An acceptor in a spherical valence band without spin–orbit coupling in an exchange field

The Luttinger parameters are γ₁ = 1 and γ₂ = γ₃ = 0.2. With spin-1 matrices J, in effective atomic units, H = 0.9p² − 0.6(p·J)² − 0.2J_z − 1/r. Enclose E, the lowest level with F_z = L_z + J_z = 1 and even parity, in the 3D continuum.

Bounds are rounded outwards (lower ones down, upper ones up). Gaps and percentages come from the printed numbers.

The bands' inverse masses are 0.6 and 1.8. At p = 0 the states J_z = 1, 0, −1 have energies −0.2, 0 and 0.2, so the lowest edge is E₀ = −0.2. The kinetic energy is ½p·Gp for a 9×9 matrix G, whose symmetric choice has eigenvalues 0 (×3), 1.2 (×5) and 3. The momenta commute, so 0.6iε_abc J_c can be added to G_ab for free, which makes them 0.6 (×8) and 4.2.

The kinetic energy is at least 0.3p², and the sector's lowest Coulomb level has n = 1, so E ≥ −1/(2·0.6·1²) − 0.2 ≥ −1.0334. From above, the trial function e^(−λr) with nℓ, m, spin = 1s, 0, 1 has ⟨H⟩ = 0.5λ² − λ − 0.2, and λ = 1 gives E ≤ −0.7.

To prove E ≥ ε, show that H − ε has no negative eigenvalue. For a share t of the kinetic energy, write H − ε = [t(p² + λ²)/2 − 1/r] + W. The bracket is diagonal in the Sturmians, which are Coulomb functions with the common exponent λ and ⟨1/r⟩ = 1. Its entries are tλn − 1, with n = radial nodes + ℓ + 1, so only the first few are negative. W is a sum of squares ‖Xψ‖². Projecting each Xψ on a few Sturmians can only lower it, and leaves a finite matrix (Bazley–Fox).

Take t = 0.59, λ = 1.5 and ε = −0.8638, so that W = ½p·(G − 0.59)p + diag(0.00005, 0.20005, 0.40005). Drop the last term, which is positive. Let c₁ to c₁₀ be ψ's coefficients on (nℓ, m, spin) = (1s, 0, 1), (2s, 0, 1), (3s, 0, 1), (3d, 2, −1), (3d, 1, 0), (3d, 0, 1), (4s, 0, 1), (4d, 2, −1), (4d, 1, 0), (4d, 0, 1). The bracket is nonnegative on all others, and on these it gives
  −0.115c₁² + 0.77c₂² + 1.655c₃² + 1.655c₄² + 1.655c₅² + 1.655c₆² + 2.54c₇² + 2.54c₈² + 2.54c₉² + 2.54c₁₀².
Projected on n ≤ 3, the term in p·(G − t)p adds
  0.2768(c₁ + (√2/3)c₂ − (√3/3)c₃ + (80/41)c₄ − (40√2/41)c₅ + (40√6/123)c₆ − (1/3)c₇ + (40√6/123)c₈ − (40√3/123)c₉ + (40/123)c₁₀)²
  + 0.3075(c₂ − (√2/2)c₇ + (40√3/41)c₈ − (20√6/41)c₉ + (20√2/41)c₁₀)²
  + 0.03534(c₄ − 0.5270c₅ + 0.3043c₆ + (√6/6)c₈ − 0.2152c₉ + 0.1242c₁₀)²
  + 0.01235(c₅ − 0.1567c₆ + (√6/6)c₉ − 0.06399c₁₀)²
  + 0.009814(c₆ + (√6/6)c₁₀)²
  + 0.02945(c₈ − 0.5270c₉ + 0.3043c₁₀)²
  + 0.01030(c₉ − 0.1567c₁₀)²
  + 0.008179(c₁₀)².
The sum has the diagonal 0.162, 1.14, 1.75, 2.74, 2.20, 1.84, 2.72, 3.63, 3.09, 2.73. Eliminating c₁₀ down to c₁ gives the pivots 2.73, 3.05, 3.39, 2.65, 1.83, 2.12, 2.38, 1.70, 0.970, 0.012. With no negative pivots, E ≥ −0.8638.

Now every square is projected on n ≤ N + 1 and ℓ ≤ max ℓ + 1. The upper bound is Rayleigh–Ritz's on n ≤ N, with its own λ, and both are checked in interval arithmetic.
N | max ℓ | functions | λ | t | lower | upper | gap/binding | seconds, given λ
1 | 0 | 1 | 1.5 | 0.58 | −0.861 | −0.70 | 0.26 | 0.09
2 | 1 | 2 | 1.4 | 0.598 | −0.831 | −0.70 | 0.21 | 0.09
3 | 2 | 6 | 1.4 | 0.598 | −0.8223 | −0.8074 | 0.024 | 0.08
5 | 4 | 17 | 1.4 | 0.59 | −0.8180 | −0.8139 | 0.0067 | 0.09
7 | 5 | 31 | 1.4 | 0.59 | −0.8166 | −0.81494 | 0.0027 | 0.1
10 | 6 | 64 | 1.4 | 0.59 | −0.81583 | −0.81518 | 0.0011 | 0.1
14 | 7 | 104 | 1.4 | 0.59 | −0.81552 | −0.815266 | 4.1e-4 | 0.1
20 | 8 | 200 | 1.4 | 0.59 | −0.815378 | −0.815286 | 1.5e-4 | 0.2
28 | 10 | 358 | 1.4 | 0.59 | −0.815325 | −0.815289 | 5.9e-5 | 0.6
40 | 13 | 634 | 1.4 | 0.59 | −0.815303 | −0.815289 | 2.3e-5 | 1
The binding energy obeys 0.615289 ≤ E₀ − E ≤ 0.615303, and relative gaps use its lower end. The earlier lower bounds fall short of the best upper one by 35% (heaviest mass) and 7.9% (the worked projection).

Keeping only the lowest angular momenta, at N = 20 and the same λ, with t searched afresh:
max ℓ | its weight in ψ at N = 40 (uncertified) | lower | upper
0 | 0.94194 | −0.841 | −0.69
2 | 0.05805 | −0.815378 | −0.815284
4 | 1.1e-6 | −0.815378 | −0.815286
6 | 1.7e-11 | −0.815378 | −0.815286

The best Ritz function's moments (uncertified), with the first trial's in brackets, are ⟨1/r⟩ ≈ 1.26 (1.00), ⟨r⟩ ≈ 1.22 (1.50), ⟨p²⟩ ≈ 1.79 (1.00), ⟨J_z⟩ ≈ 0.925 (1.00) and ⟨J_z²⟩ ≈ 0.980 (1.00).

Other levels, bounded the same way:
sector | level | lower | upper | level − E ≥ | ≤
F_z = 0, even | 1 | −0.63685 | −0.63679 | 0.17843 | 0.17852
F_z = 1, odd | 1 | −0.37610 | −0.37608 | 0.43918 | 0.43923
F_z = 0, odd | 1 | −0.34373 | −0.34372 | 0.47155 | 0.47159

The sector's lowest level of H + gJ_z is concave in g, and its slope is the mean ⟨J_z⟩. So the chords between lower bounds at ±g and E ≤ −0.815289 enclose that mean.
g | lower at g | lower at −g | mean ≥ | ≤
0.06 | −0.760099 | −0.871035 | 0.9198 | 0.9291
0.006 | −0.809757 | −0.820854 | 0.9220 | 0.9275
0.0006 | −0.814748 | −0.815858 | 0.901 | 0.949